Which operators carry a lower bound: the π electrons of the molecule C#CC(=C)C with its C1–C2 bond stretched to 3.05 Å

The molecule C₅H₆ (SMILES C#CC(=C)C, with its heavy atoms numbered from the left), with its C1–C2 bond stretched from 1.20 to 3.05 Å. Bond lengths in Å: C3–C4 1.33. We keep 4 electrons in 4 localized RHF/6-31G orbitals, and freeze the other 32. Filled in the mean field: 1 = π(C3–C4), 2 = p(C2). Empty: 3 = p(C1), 4 = π*(C3–C4).

Let a_p and b_p remove an up and a down electron from orbital p, and E_pq = a_p†a_q + b_p†b_q. Then H = Σ h_pq E_pq + ½ Σ (pq|rs) (E_pq E_rs − δ_qr E_ps) is defined by these rounded integrals, with h_pq = h_qp and (pq|rs) = (qp|rs) = (rs|pq). Any others are set to zero. That can drop small repulsion integrals, apart from their mean field, which we add to h. With that and the rounding, this H is only a model of the active space. Energies are in millihartree.
h11 = −1338, h22 = −1394, h33 = −434, h44 = −1061, h12 = −112, h13 = −6, h14 = −83, h23 = 29, h24 = −2, h34 = 2
(11|11) = 458, (11|22) = 262, (11|33) = 106, (11|44) = 443, (22|22) = 529, (22|33) = 163, (22|44) = 326, (33|33) = 607, (33|44) = 117, (44|44) = 480
(12|12) = 13, (14|14) = 124, (24|24) = 52
(11|12) = 2, (11|13) = 6, (11|14) = −18, (11|23) = −7, (11|24) = 60, (11|34) = −3, (22|12) = 14, (22|14) = 53, (22|23) = −16, (22|24) = −82, (22|34) = 5, (33|13) = −7, (33|14) = 9, (33|23) = 14, (33|24) = −19, (33|34) = 2, (44|12) = 18, (44|13) = 5, (44|14) = 39, (44|23) = −9, (44|24) = 49
(12|14) = 37, (12|24) = 5, (13|14) = −2, (14|34) = 3, (23|24) = 3, (24|34) = −2

E₀ is the lowest energy of this finite-basis H for 4 electrons with total spin 0. ⟨H⟩ is linear in the moments γ_pq = ⟨E_pq⟩ and Γ(pq|rs) = ⟨E_pq E_rs⟩ − δ_qr γ_ps, the spin-free one- and two-electron reduced density matrices (RDMs). As H is real, we can take the state to be real, with γ_pq = γ_qp and Γ(pq|rs) = Γ(rs|pq) = Γ(qp|sr). Minimizing ⟨H⟩ over all values of the moments that meet a chosen set of necessary conditions is a semidefinite program, and gives a lower bound (the variational 2-RDM method, or bootstrap).

Our operators are the excitations E_pq, the triplet excitations M_pq = √6 b_p†a_q, the singlet pairs S_pq = b_q a_p + b_p a_q, the triplet pairs T_pq = √6 a_q a_p, the hole pairs S† and T†, and c_p = √2 a_p and c†. The square roots only clear fractions. Averaging a state over all directions of its spin leaves γ and Γ unchanged, so we always do so, for trial states too. Then γ and Γ determine the averages of our operators' products. Normal ordering gives
⟨E_pq†E_rs⟩ = δ_pr γ_qs + Γ(qp|rs)
⟨M_pq†M_rs⟩ = 3δ_pr γ_qs − Γ(qp|rs) − 2Γ(qs|rp)
⟨S_pq†S_rs⟩ = Γ(pr|qs) + Γ(ps|qr)
For holes, add 2δ_pq w_rs + 2δ_rs w_pq − δ_ps w_rq − δ_rq w_ps to each Γ(pq|rs), where w = δ − γ.

The N-representability conditions that we impose are:
- Sum rules, two for the number of electrons and one for the total spin: R = Σ γ_pp − 4, R_pq = Σ_r Γ(pq|rr) − 3γ_pq and V_pq = Σ_r Γ(pr|rq) are zero.
- Box bounds: 0 ≤ γ_pp ≤ 2, 0 ≤ Γ(pp|qq) ≤ 4, and any other γ is within ±1 and Γ within ±2.
- ⟨A†A⟩ ≥ 0 for each single operator A above.
- The square O†O has ⟨O†O⟩ ≥ 0 for every real combination O of the operators in a chosen basis, so that their moment matrix ⟨A†B⟩ is positive semidefinite. It has a block for each type of operator, and the constant 1 counts as type E. Complete blocks give the P (S, T), Q (S†, T†) and G (E, M) conditions.

This H is small enough to diagonalize, so we do that first. To make a trial state, we take the main kets of the exact lowest state, and optimize and round their amplitudes. This trial state, which we don't normalize, gives an upper bound. In its kets, pq creates the singlet pair a_p†b_q† + a_q†b_p†, and pp creates a_p†b_p†.
ψ = 200|11 22⟩ − 33|22 44⟩ − 9|11 44⟩ − 4|12 44⟩ + 4|14 22⟩ + |22 34⟩
Its energy is U ≈ −3477.881, and its correlation energy, counted from its first ket, is 23. The orbitals hold 1.95, 2.00, 0.00 and 0.06 electrons, each rounded separately. By the gap we mean U minus the lower bound, and by a gain or loss a rise or fall of the lower bound. We also use E₀ to judge our progress and decide when to stop.

We start with all 73 operators in the basis. The bound is then −3477.970, and the gap is 0.089. Adding the T1 and T2 conditions as well, ⟨O†O + OO†⟩ ≥ 0 for every cubic O, would leave 0.040. The question is which of our operators the bound needs, if we let the gap grow to a limit of about 2.4. Choices are made before rounding, and ties or very near ties are broken arbitrarily. Gains, losses and computed bounds follow from the rounded gaps, so a very small gain or loss shows as zero. Moments, matrix entries, weights and other diagnostics are each rounded from unrounded values, so they can disagree in the last digits, or show as zero when small. Numbers are computed in floating point unless they are called proved. Proved bounds are rounded outwards, and the windows between them come from the printed numbers, as do percentages. By the minimizer we mean the optimal moments, taken near their analytic centre if they aren't unique.

Leaving aside the smallest blocks:
block | operators | gap without it | gap with no other block
E | 17 | 0.135 | 22.97
M | 16 | 0.129 | 65.7
S | 10 | 0.255 | 644
S† | 10 | 3.00 | 439
T | 6 | 0.089 | 2375
T† | 6 | 0.089 | 2375

The dual solution is a certificate: it writes ⟨H⟩ as the bound plus nonnegative terms, such as weighted squares. A term's slack is its value in ψ, so the slacks add up to the gap and show where the bound, or ψ, falls short. In a tight certificate, an operator's square can therefore have a large weight only if the operator nearly annihilates ψ. A certificate's split into squares isn't unique, so squares that we quote in different places can come from different splits.

These are some of the certificate's main squares:
weight | operator | slack
121 | E24 + 0.26 E44 + 0.25 E11 − 0.96 + … | 0.017
99 | E21 + 0.51 E14 + 0.31 E11 − 0.74 + … | 0.006
90 | S11† + 0.21 S22† + 0.17 S44† − 0.1 S24† + … | 0.001
62 | E14 + 0.17 E41 + 0.14 E44 − 0.49 + … | 0.0003
34 | S44 + 0.17 S13 + 0.17 S11 − 0.07 S14 + … | 0.026
The sum E11 + E44 counts the electrons in π(C3–C4) and π*(C3–C4) together, and that number fluctuates much less than its parts: its variance is 0.0087 in ψ, against 0.11 for E44 alone.
Since E21 puts an electron into the nearly full p(C2), it nearly annihilates ψ, and its square averages to only 0.0055 there.
To see why S11† and S44† go together, note that S11†|22 44⟩ = S44†|11 22⟩. These kets have amplitudes −33 and 200 in ψ, so they cancel in S11† + 0.17 S44†. Its square averages to 0.0003 in ψ, against 0.11 for S11† alone.

Losses from leaving out sum rules instead: the R_pp → 0.000; the other R_pq → 0.000; the spin rules → 0.035; all but R → 0.101.

We first remove the whole of blocks T, T†, c and c†, which leaves a gap of 0.090. We then try removing each operator in turn, and drop E13, E23, E31, E33, E34, E43, M31, M33, M34, S14, S24, S34, S12† and S33†, which add little. That leaves a gap of 0.102. From here we remove one operator at a time. Removing an operator is like adding an infinite ε to its diagonal entry in the moment matrix. As ε grows, the bound falls at the rate Z, the operator's diagonal entry in the certificate's Gram matrix. But Z shrinks as other operators take over, at first over the range r = −Z/(dZ/dε). So Zr is a rough guide to the loss. It is usually too low, and far too low if the others can't take over fully. One extra solve gives Z and r for every operator, from the interior-point solver's Hessian on the central path at a barrier weight of gap/200. The first time, we try every removal by solving again. After that we try the four with the least Zr, five at random, and those that lost least when last tried. We take the one that loses least, and the tables show it with a random sample of the others that we tried.

With 39 operators left, the gap is 0.102. We try 39 removals, and show 8.
operator | Z | r | Zr | loss
1 | 392 | 0.00010 | 0.039 | 0.119
E21 | 87 | 0.0015 | 0.13 | 0.059
S12 | 0.076 | 0.83 | 0.063 | 0.094
S13 | 1.3 | 0.0013 | 0.002 | 0.011
S33 | 83 | 0.00015 | 0.012 | 0.026
S22† | 82 | 0.0050 | 0.41 | 1.814
S23† | 0.49 | 0.0065 | 0.003 | 0.005
S24† | 46 | 0.0014 | 0.064 | 0.259
We remove S23†, which puts a singlet pair into p(C2) and p(C1).
The new minimizer has Γ(12|13) = 0.0006 (0.0000 in ψ; coefficient 0 in ⟨H⟩). For A = S11†, B = S23†, C = S44† and D = S34†,
⟨A†A⟩ = 4 − 4γ11 + 2Γ(11|11) = 0.10649
⟨A†B⟩ = 2Γ(12|13) = 0.00115, ⟨B†B⟩ = 2 − γ22 − γ33 + Γ(22|33) + Γ(23|32) = 0.0056
⟨A†C⟩ = 2Γ(14|14) = −0.64180, ⟨B†C⟩ = 2Γ(24|34) = −0.0014, ⟨C†C⟩ = 4 − 4γ44 + 2Γ(44|44) = 3.8787
⟨A†D⟩ = 2Γ(13|14) = 0.0236, ⟨B†D⟩ = −γ24 + Γ(23|34) + Γ(24|33) = 0.000, ⟨C†D⟩ = −2γ34 + 2Γ(34|44) = 0.000, ⟨D†D⟩ = 2 − γ33 − γ44 + Γ(33|44) + Γ(34|43) = 1.94
So O = A − 0.2B + 0.165C − 0.01D has ⟨O†O⟩ = −0.00013, against 0.00019 in ψ.

With 38 operators left, the gap is 0.107. We try 14 removals, and show 8.
operator | Z | r | Zr | loss
E14 | 37 | 0.00056 | 0.021 | 0.026
E32 | 0.012 | 1.5 | 0.018 | 0.028
M13 | 2.9 | 0.0014 | 0.004 | 0.216
M32 | 0.00073 | 4.9 | 0.004 | 0.008
M43 | 25 | 0.0043 | 0.11 | 9.64
M44 | 1.7 | 0.0012 | 0.002 | 1.441
S23 | 3.3 | 0.0032 | 0.011 | 0.033
S33 | 90 | 0.00023 | 0.021 | 0.039
We remove M32, which moves an electron from p(C2) to p(C1) and flips its spin.
The new minimizer has Γ(13|24) = −0.032 (0.000 in ψ; coefficient 0 in ⟨H⟩) and Γ(14|24) = 0.0374 (0.0388 in ψ; coefficient 0 in ⟨H⟩). For A = M14, B = M24, C = M41 and D = M32,
⟨A†A⟩ = 3γ44 − 2Γ(11|44) − Γ(14|41) = 0.16197
⟨A†B⟩ = −2Γ(12|44) − Γ(14|42) = −0.02422, ⟨B†B⟩ = 3γ44 − 2Γ(22|44) − Γ(24|42) = 0.0157
⟨A†C⟩ = −3Γ(14|14) = 0.96254, ⟨B†C⟩ = −3Γ(14|24) = −0.1123, ⟨C†C⟩ = 3γ11 − 2Γ(11|44) − Γ(14|41) = 5.819
⟨A†D⟩ = −2Γ(13|24) − Γ(14|23) = 0.055, ⟨B†D⟩ = −3Γ(23|24) = 0.045, ⟨C†D⟩ = −2Γ(12|34) − Γ(14|32) = 0.009, ⟨D†D⟩ = 3γ22 − 2Γ(22|33) − Γ(23|32) = 5.98
So O = A + 0.4B − 0.16C − 0.01D has ⟨O†O⟩ = −0.00040, against 0.00082 in ψ.

With 37 operators left, the gap is 0.115. We try 10 removals, and show 6.
operator | Z | r | Zr | loss
E32 | 0.014 | 1.5 | 0.021 | 0.031
M13 | 3.6 | 0.0013 | 0.005 | 0.231
M21 | 14 | 0.0018 | 0.025 | 0.389
S13 | 1.1 | 0.0013 | 0.001 | 0.011
S23 | 3.3 | 0.0031 | 0.010 | 0.035
S44† | 3.1 | 0.24 | 0.74 | 2.570
We remove S13, which takes a singlet pair from π(C3–C4) and p(C1).
The new minimizer has Γ(13|33) = 0.0006 (0.0000 in ψ; coefficient −14 in ⟨H⟩, counting every term with this moment). For A = S33 and B = S13,
⟨A†A⟩ = 2Γ(33|33) = 0
⟨A†B⟩ = 2Γ(13|33) = 0.0012, ⟨B†B⟩ = Γ(11|33) + Γ(13|31) = 0.0009
So O = A − 0.7B has ⟨O†O⟩ = −0.0012, against 0 in ψ.

With 36 operators left, the gap is 0.126. We try 11 removals, and show 6.
operator | Z | r | Zr | loss
E14 | 30 | 0.00061 | 0.018 | 0.028
M12 | 0.78 | 0.0091 | 0.007 | 0.090
M41 | 0.38 | 0.070 | 0.027 | 0.056
S11 | 1.5 | 0.23 | 0.35 | 0.201
S23 | 2.6 | 0.0040 | 0.010 | 0.029
S13† | 0.28 | 0.047 | 0.013 | 0.039
We remove E14, which moves an electron from π*(C3–C4) to π(C3–C4). That makes the constant matter more: its loss rises from 0.149 to 0.238.
The new minimizer has Γ(14|23) = 0.04 (0.00 in ψ; coefficient 0 in ⟨H⟩). For A = E14, B = E41, C = E11 and D = E32,
⟨A†A⟩ = γ44 + Γ(14|41) = 0.05539
⟨A†B⟩ = Γ(14|14) = −0.32097, ⟨B†B⟩ = γ11 + Γ(14|41) = 1.9407
⟨A†C⟩ = γ14 + Γ(11|14) = 0.0729, ⟨B†C⟩ = Γ(11|14) = 0.040, ⟨C†C⟩ = γ11 + Γ(11|11) = 3.89
⟨A†D⟩ = Γ(14|23) = 0.0425, ⟨B†D⟩ = Γ(14|32) = 0.002, ⟨C†D⟩ = Γ(11|23) = 0.04, ⟨D†D⟩ = γ22 + Γ(23|32) = 1.99
So O = A + 0.17B − 0.02C − 0.02D has ⟨O†O⟩ = −0.00017, against 0.0017 in ψ.

With 35 operators left, the gap is 0.154. We try 10 removals, and show 8.
operator | Z | r | Zr | loss
1 | 601 | 0.00022 | 0.13 | 0.238
E21 | 63 | 0.0018 | 0.11 | 0.088
E24 | 94 | 0.0060 | 0.56 | 0.703
E32 | 0.022 | 1.6 | 0.035 | 0.053
E41 | 0.036 | 1.1 | 0.040 | 0.079
S23 | 2.1 | 0.0036 | 0.008 | 0.020
S33 | 79 | 0.00021 | 0.017 | 0.018
S13† | 0.25 | 0.043 | 0.011 | 0.031
We remove S33, which takes a singlet pair from p(C1). That makes E11 matter more: its loss rises from 1.039 to 1.555.
The new minimizer has Γ(23|33) = −0.0008 (0.0000 in ψ; coefficient 28 in ⟨H⟩). For A = S33 and B = S23,
⟨A†A⟩ = 2Γ(33|33) = 0
⟨A†B⟩ = 2Γ(23|33) = −0.0016, ⟨B†B⟩ = Γ(22|33) + Γ(23|32) = 0.0021
So O = A + 0.5B has ⟨O†O⟩ = −0.0011, against 0.00001 in ψ.

Next we remove S23, which leaves a gap of 0.174.

With 33 operators left, the gap is 0.174. We try 12 removals, and show 8.
operator | Z | r | Zr | loss
E41 | 0.033 | 1.1 | 0.036 | 0.075
M12 | 1.4 | 0.019 | 0.027 | 0.320
M13 | 8.8 | 0.0039 | 0.034 | 23.09
M41 | 0.28 | 0.19 | 0.053 | 0.392
M43 | 17 | 0.0037 | 0.063 | 17.84
S12 | 0.11 | 1.5 | 0.17 | 0.245
S13† | 0.28 | 0.063 | 0.018 | 0.042
S14† | 180 | 0.0023 | 0.41 | 0.256
We remove S13†, which puts a singlet pair into π(C3–C4) and p(C1). That makes M41 matter more: its loss rises from 0.392 to 0.521.
The new minimizer has Γ(14|32) = 0.006 (0.000 in ψ; coefficient 0 in ⟨H⟩) and γ44 = 0.0600 (0.0591 in ψ). For A = S14†, B = S24†, C = S22† and D = S13†,
⟨A†A⟩ = 2 − γ11 − γ44 + Γ(11|44) + Γ(14|41) = 0.00165
⟨A†B⟩ = −γ12 + Γ(12|44) + Γ(14|42) = −0.00015, ⟨B†B⟩ = 2 − γ22 − γ44 + Γ(22|44) + Γ(24|42) = 0.0007
⟨A†C⟩ = 2Γ(12|42) = 0.00367, ⟨B†C⟩ = −2γ24 + 2Γ(22|24) = 0.0007, ⟨C†C⟩ = 4 − 4γ22 + 2Γ(22|22) = 0.0100
⟨A†D⟩ = −γ34 + Γ(11|34) + Γ(13|41) = 0.0036, ⟨B†D⟩ = Γ(12|34) + Γ(14|32) = 0.0035, ⟨C†D⟩ = 2Γ(12|32) = −0.0057, ⟨D†D⟩ = 2 − γ11 − γ33 + Γ(11|33) + Γ(13|31) = 0.055
So O = A + 0.7B − 0.5C − 0.2D has ⟨O†O⟩ = −0.0012, against 0.0016 in ψ.

With 32 operators left, the gap is 0.216. We try 10 removals, and show 8.
operator | Z | r | Zr | loss
E21 | 64 | 0.0032 | 0.20 | 0.143
E22 | 18 | 0.0036 | 0.065 | 0.109
E32 | 0.022 | 1.5 | 0.033 | 0.057
E42 | 0.21 | 0.89 | 0.19 | 0.286
M12 | 1.8 | 0.022 | 0.040 | 0.447
M42 | 0.030 | 1.9 | 0.057 | 0.151
S22 | 0.16 | 2.0 | 0.32 | 0.587
S34† | 0.036 | 6.1 | 0.22 | 0.262
We remove E32, which moves an electron from p(C2) to p(C1).

With 31 operators left, the gap is 0.273. We try 10 removals, and show 6.
operator | Z | r | Zr | loss
1 | 458 | 0.00033 | 0.15 | 0.350
E22 | 12 | 0.0042 | 0.050 | 0.080
E41 | 0.032 | 1.1 | 0.035 | 0.072
M44 | 19 | 0.0034 | 0.065 | 38.9
S22 | 0.17 | 1.8 | 0.31 | 0.591
S34† | 0.041 | 4.2 | 0.17 | 0.261
We remove E41, which moves an electron from π(C3–C4) to π*(C3–C4).
The new minimizer has Γ(24|24) = −0.095 (−0.087 in ψ; coefficient 52 in ⟨H⟩) and Γ(24|42) = −0.0551 (−0.0544 in ψ; coefficient 52 in ⟨H⟩). For A = E24, B = E21, C = E42 and D = E41,
⟨A†A⟩ = γ44 + Γ(24|42) = 0.00547
⟨A†B⟩ = γ14 + Γ(12|24) = 0.00106, ⟨B†B⟩ = γ11 + Γ(12|21) = 0.0070
⟨A†C⟩ = Γ(24|24) = −0.0953, ⟨B†C⟩ = Γ(12|42) = 0.002, ⟨C†C⟩ = γ22 + Γ(24|42) = 1.938
⟨A†D⟩ = Γ(14|24) = 0.0412, ⟨B†D⟩ = Γ(12|41) = −0.003, ⟨C†D⟩ = γ12 + Γ(14|42) = 0.00, ⟨D†D⟩ = γ11 + Γ(14|41) = 1.94
So O = A − 0.2B + 0.05C − 0.02D has ⟨O†O⟩ = −0.00030, against 0.00022 in ψ.

With 30 operators left, the gap is 0.345. We try 9 removals, and show 5.
operator | Z | r | Zr | loss
E12 | 5.4 | 0.015 | 0.081 | 0.065
E21 | 54 | 0.0023 | 0.12 | 0.101
E22 | 14 | 0.0034 | 0.048 | 0.074
E24 | 69 | 0.0037 | 0.26 | 0.907
M11 | 21 | 0.0026 | 0.055 | 104.9
We remove E12, which moves an electron from p(C2) to π(C3–C4). That makes S44 matter more: its loss rises from 0.972 to 1.283.
The new minimizer has Γ(12|24) = −0.0308 (−0.0324 in ψ; coefficient 10 in ⟨H⟩) and γ14 = 0.0337 (0.0324 in ψ; coefficient −166 in ⟨H⟩). For A = E21, B = E24, C = E12 and D = E42,
⟨A†A⟩ = γ11 + Γ(12|21) = 0.0064
⟨A†B⟩ = γ14 + Γ(12|24) = 0.00289, ⟨B†B⟩ = γ44 + Γ(24|42) = 0.0067
⟨A†C⟩ = Γ(12|12) = 0.0151, ⟨B†C⟩ = Γ(12|42) = 0.0015, ⟨C†C⟩ = γ22 + Γ(12|21) = 0.054
⟨A†D⟩ = Γ(12|42) = 0.002, ⟨B†D⟩ = Γ(24|24) = −0.096, ⟨C†D⟩ = Γ(12|24) = −0.031, ⟨D†D⟩ = γ22 + Γ(24|42) = 1.94
So O = A − B − 0.3C − 0.05D has ⟨O†O⟩ = −0.0019, against 0.0025 in ψ.

With 29 operators left, the gap is 0.410. We try 12 removals, and show 8.
operator | Z | r | Zr | loss
1 | 362 | 0.00026 | 0.094 | 0.367
E21 | 4.8 | 0.0029 | 0.014 | 0.042
E22 | 8.9 | 0.0038 | 0.034 | 0.070
M42 | 0.045 | 2.7 | 0.12 | 0.245
S11 | 2.5 | 0.45 | 1.1 | 1.283
S12 | 0.16 | 2.0 | 0.32 | 0.400
S14† | 142 | 0.0043 | 0.61 | 0.450
S22† | 65 | 0.013 | 0.85 | 2.315
We remove E21, which moves an electron from π(C3–C4) to p(C2).
The new minimizer has Γ(12|24) = −0.027 (−0.032 in ψ; coefficient 10 in ⟨H⟩) and γ14 = 0.0340 (0.0324 in ψ; coefficient −166 in ⟨H⟩). For A = E24, B = E21 and C = E42,
⟨A†A⟩ = γ44 + Γ(24|42) = 0.0066
⟨A†B⟩ = γ14 + Γ(12|24) = 0.0067, ⟨B†B⟩ = γ11 + Γ(12|21) = 0.006
⟨A†C⟩ = Γ(24|24) = −0.097, ⟨B†C⟩ = Γ(12|42) = 0.002, ⟨C†C⟩ = γ22 + Γ(24|42) = 1.94
So O = A − 0.7B + 0.05C has ⟨O†O⟩ = −0.0048, against 0.0034 in ψ.

With 28 operators left, the gap is 0.452. We try 9 removals, and show 6.
operator | Z | r | Zr | loss
E22 | 6.9 | 0.0057 | 0.039 | 0.072
E24 | 45 | 0.0072 | 0.32 | 1.420
E42 | 0.12 | 0.81 | 0.10 | 0.180
M22 | 23 | 0.057 | 1.3 | 223.9
M43 | 13 | 0.010 | 0.13 | 30.2
S34† | 0.044 | 3.1 | 0.14 | 0.360
We remove E22, which counts the electrons in p(C2).

With 27 operators left, the gap is 0.524. We try 11 removals, and show 6.
operator | Z | r | Zr | loss
E42 | 0.17 | 0.89 | 0.15 | 0.241
M42 | 0.040 | 2.1 | 0.084 | 0.234
M44 | 32 | 0.0070 | 0.22 | 43.4
S22 | 0.22 | 1.8 | 0.40 | 0.666
S24† | 60 | 0.0067 | 0.40 | 1.892
S34† | 0.044 | 3.9 | 0.17 | 0.368
We remove M42, which moves an electron from p(C2) to π*(C3–C4) and flips its spin. That makes the constant matter more: its loss rises from 2.111 to 3.70.

With 26 operators left, the gap is 0.758. We try 12 removals, and show 8.
operator | Z | r | Zr | loss
E11 | 36 | 0.030 | 1.1 | 3.70
E42 | 0.19 | 1.1 | 0.21 | 0.367
M23 | 21 | 0.024 | 0.50 | 150.0
M43 | 18 | 0.017 | 0.31 | 30.7
S22 | 0.25 | 2.3 | 0.58 | 1.003
S44 | 86 | 0.036 | 3.1 | 2.89
S14† | 145 | 0.013 | 1.9 | 1.563
S34† | 0.10 | 3.4 | 0.34 | 14.04
We remove E42, which moves an electron from p(C2) to π*(C3–C4).

With 25 operators left, the gap is 1.125. We try 13 removals, and show 7.
operator | Z | r | Zr | loss
E24 | 37 | 0.018 | 0.67 | 2.40
M11 | 21 | 0.016 | 0.34 | 106.3
M14 | 27 | 0.024 | 0.65 | 47.4
M43 | 18 | 0.019 | 0.34 | 30.8
S11 | 2.7 | 1.1 | 3.0 | 3.30
S12 | 0.16 | 4.8 | 0.77 | 0.888
S11† | 52 | 0.016 | 0.83 | 1.797
We remove S12, which takes a singlet pair from π(C3–C4) and p(C2).

Every removal that we try now would take the gap past our limit, so we stop. A check of all the removals shows that the cheapest, of S14†, would raise it to 2.910. We end with these 24 operators, for which the bound is −3479.894 and the gap is 2.013:
Block E: 1, E11, E24, E44
Block M: all but M31, M32, M33, M34 and M42
Block S: S11, S22, S44
Block S†: all but S12†, S13†, S23† and S33†

Losses don't add. Two operators that can stand in for each other lose more together than the sum, and two that need each other lose less. We try a random 40 of the 179 pairs that share an orbital or a block. These are the three that lose most relative to the sum, the two that lose least, and two more at random:
A | B | without A | without B | without both
E11 | E44 | 2.99 | 2.79 | 2.99
E24 | M12 | 2.05 | 8.17 | 39.5
M11 | M14 | 106.1 | 47.4 | 192.9
M21 | M43 | 25.52 | 30.5 | 219.4
M21 | S24† | 25.52 | 3.79 | 123.8
M44 | S34† | 47.2 | 14.04 | 159.1
S11 | S44 | 2.42 | 2.42 | 2.42

For comparison, a greedy search upwards from an empty basis picks these, with the gap after each: M22 and M24 → 1995; M11 → 1805; M14 → 1549; M21 → 1289; M41 → 1073; M12 → 867; M33 → 459; M23 → 314; M42 → 218.0; M13 → 138.4; M43 → 71.3; S14† and S24† → 16.95; S22† → 14.60; S11† and S44† → 6.94; M34 → 5.04; S13† → 4.35; S23† → 3.65; S12† → 2.881; S34† → 2.370; S23 and S33 → 1.843.

For a proof in whole numbers, we take the conditions that we chose, and leave out operators or split blocks wherever that loses little. We then search for whole numbers near their sum-of-squares certificate for 100⟨H⟩, by lattice reduction and simulated annealing, having found nothing good enough for 10⟨H⟩, 20⟨H⟩ or 40⟨H⟩. Each Gram matrix Z below is given by its lower triangle. It is positive semidefinite, since in Gaussian elimination no pivot is negative, and a zero pivot has only zeros beside it, and so Σ Z_AB ⟨A†B⟩ ≥ 0.

1: 16340
E24: −8944 4923
E11: −8170 4472 4085
E44: −7152 3916 3576 3131
Pivots: 16340, 27, 0, 0.52

M21: 4352
M11: 923 4256
M22: −1085 −1076 3394
M14: −1870 1184 1353 3003
M13: 0 −434 −468 300 2125
M44: 1715 553 941 −186 −470 1587
M23: 234 800 1000 0 −134 900 1528
M24: −2151 −1324 933 459 0 −787 −67 1383
M12: 1210 −1124 484 −911 −100 677 0 −240 915
M43: 0 −67 −133 −100 616 60 297 67 0 534
M41: 156 −198 −219 −438 −16 −48 0 0 92 31 70
Pivots: 4352, 4060, 2947, 1082, 1521, 211, 34, 18, 4.5, 14, 0.009

S44: 6125
S11: 1044 178
S22: 399 68 26
Pivots: 6125, 0.05, 0.006

S14†: 16428
S22†: −110 8100
S11†: −795 2072 7381
S24†: 5378 −2196 −817 4764
S44†: 225 901 1399 −184 308
S34†: 93 150 −124 100 −10 12
Pivots: 16428, 8099, 6815, 2427, 0.08, 0.06

Sum rules: −56522 R + 15035 R11 − 536 R12 + 4264 R14 + 19547 R22 − 200 R23 − 2612 R24 − 191 R33 + 466 R34 + 12937 R44 + 1430 V11 − 270 V12 − 1404 V13 + 1232 V14 + 833 V22 + 3000 V23 + 594 V24 + 695 V33 − 66 V34 − 173 V44
Subtract the averages of all these from 100⟨H⟩. For example, these coefficients of 100⟨H⟩ split as follows:
γ12: −22400 = −13254 (M) − 10756 (S†) + 1608 (sum rules) + 2 (remainder)
γ14: −16600 = −6090 (M) + 2280 (S†) − 12792 (sum rules) + 2 (remainder)
Γ(11|14): −3600 = −5916 (M) − 3180 (S†) + 5496 (sum rules)
Γ(12|21): 1300 = −963 (M) + 2263 (sum rules)
Γ(12|44): 3600 = −6620 (M) + 10756 (S†) − 536 (sum rules)
Γ(14|14): 12400 = 2628 (M) + 4176 (S) + 5596 (S†)
Γ(14|22): 10600 = 6336 (M) + 4264 (sum rules)
Γ(14|44): 7800 = 1404 (M) + 900 (S†) + 5496 (sum rules)
Γ(24|24): 5200 = 1596 (S) + 3604 (S†)
Γ(24|42): 5200 = 4923 (E) − 5147 (M) + 4764 (S†) + 660 (sum rules)
The remainder is −347992 + 2γ12 + 2γ14 + 6Γ(11|33) + 2Γ(12|24) + 2Γ(13|32) + 4Γ(13|33) − 2Γ(13|41) − 2Γ(13|44) + 2Γ(24|34) + 29846Γ(33|33) + 10Γ(33|44), which by the box bounds is at least −348024.
So E₀ ≥ −348024/100. The computed bound was −3479.894, so this shorter proof gives up 0.346.

With the trial state, we have proved −3480.240 ≤ E₀ ≤ −3477.881, a window of 2.359, or 10% of ψ's correlation energy. Our earlier diagonalization gave E₀ ≈ −3477.921, so the lower bound is off by 2.319 and the upper by 0.040.